An image state outside a dielectric in a pressing field

The image charge is 0.5, and its plane lies β = 3 behind the wall, so v = 0.125/(z + 3). In atomic units H = −½ d²/dz² + V on the continuum z > 0, with a hard wall at 0 and V = −v + 0.002z. Enclose E, the third level.

Bounds are rounded outwards (lower ones down, upper ones up), and coefficients so as to lower each tangent and raise the parabola. Gaps and percentages come from the printed numbers.

Near 0, v ≈ 1/24 − (1/72)z, and far out v ≈ 0.125/z − 0.375/z². Since V ≥ −0.125/z, the Coulomb level with two nodes, n = 3, gives E ≥ −0.125²/(2·3²) = −1/1152. V is convex in 1/z, so it lies above its tangent at z = 16, 0.06296 − 0.6007/z. Hence E ≥ 0.06296 − 0.6007²/(2·3²) ≥ 0.04291. V is concave in z², so it lies below the parabola 0.01855 + 0.00004319z² that touches at z = 25. Its frequency is ω = √0.00008638, so E ≤ 0.01855 + 5.5ω ≤ 0.06967.

Some values, each from the unrounded v:
z | z·v | V | tangent | parabola
0.7 | 0.0236 | −0.0324 | −0.795 | 0.0186
2 | 0.0500 | −0.0210 | −0.237 | 0.0187
6 | 0.0833 | −0.00189 | −0.0372 | 0.0201
10 | 0.0962 | 0.0104 | 0.00289 | 0.0229
20 | 0.109 | 0.0346 | 0.0329 | 0.0358
30 | 0.114 | 0.0562 | 0.0429 | 0.0574
60 | 0.119 | 0.118 | 0.0529 | 0.174
100 | 0.121 | 0.199 | 0.0570 | 0.450

Temple's E ≥ ⟨H⟩ − variance/(ρ − ⟨H⟩) needs a floor ρ under all but three levels. The tangent at z = 19, with n = 4, gives 0.0752 − 0.8153²/(2·4²) ≥ 0.0544, which is below E. Counting nodes in a staircase below V gives ρ = 0.0791.

Lehmann's and Ritz's bounds from z (1 + αz)exp(−αz), with a geometric sequence of α chosen afresh in each row. The moments (uncertified) are Ritz's, and the variance is that of the mixture with the highest Temple bound. Gaps are relative to the last ⟨v⟩.
functions | first α | ratio | ⟨z⟩ | ⟨v⟩ | variance | lower | upper | gap/⟨v⟩ | seconds, given the α
3 | 0.15 | 1.3 | 26.1 | 0.00687 | 2.4e-4 | 0.047 | 0.069 | 3.3 | 0.02
4 | 0.2 | 1.2 | 23.7 | 0.00665 | 8.1e-5 | 0.0590 | 0.0645 | 0.83 | 0.03
5 | 0.2 | 1.2 | 24.3 | 0.00644 | 4.0e-5 | 0.0619 | 0.0645 | 0.39 | 0.03
7 | 0.2 | 1.2 | 22.1 | 0.00674 | 1.5e-5 | 0.06243 | 0.06317 | 0.11 | 0.04
10 | 0.2 | 1.2 | 22.4 | 0.00660 | 1.2e-6 | 0.062990 | 0.063028 | 0.0058 | 0.06
14 | 0.09 | 1.2 | 22.4 | 0.00660 | 6.0e-8 | 0.0630111 | 0.0630145 | 5.2e-4 | 0.04
19 | 0.05 | 1.2 | 22.4 | 0.00660 | 7.6e-9 | 0.06301393 | 0.06301427 | 5.2e-5 | 0.06

So 0.06301393 ≤ E ≤ 0.06301427. Half of the variance comes from z < 21 with three functions, and from z < 38 with 19. Relative to ⟨v⟩, the earlier lower bounds fall short of the best upper one by 968% (Coulomb) and 305% (tangent).

Some low levels:
level | tangent | parabola | lower | upper
1 | 0.01163 | 0.02147 | 0.0178715 | 0.0178718
2 | 0.02939 | 0.04893 | 0.0434498 | 0.0434499
3 | 0.04291 | 0.06967 | 0.0630139 | 0.0630143
4 | 0.0544 | 0.08748 | 0.079817 | 0.079868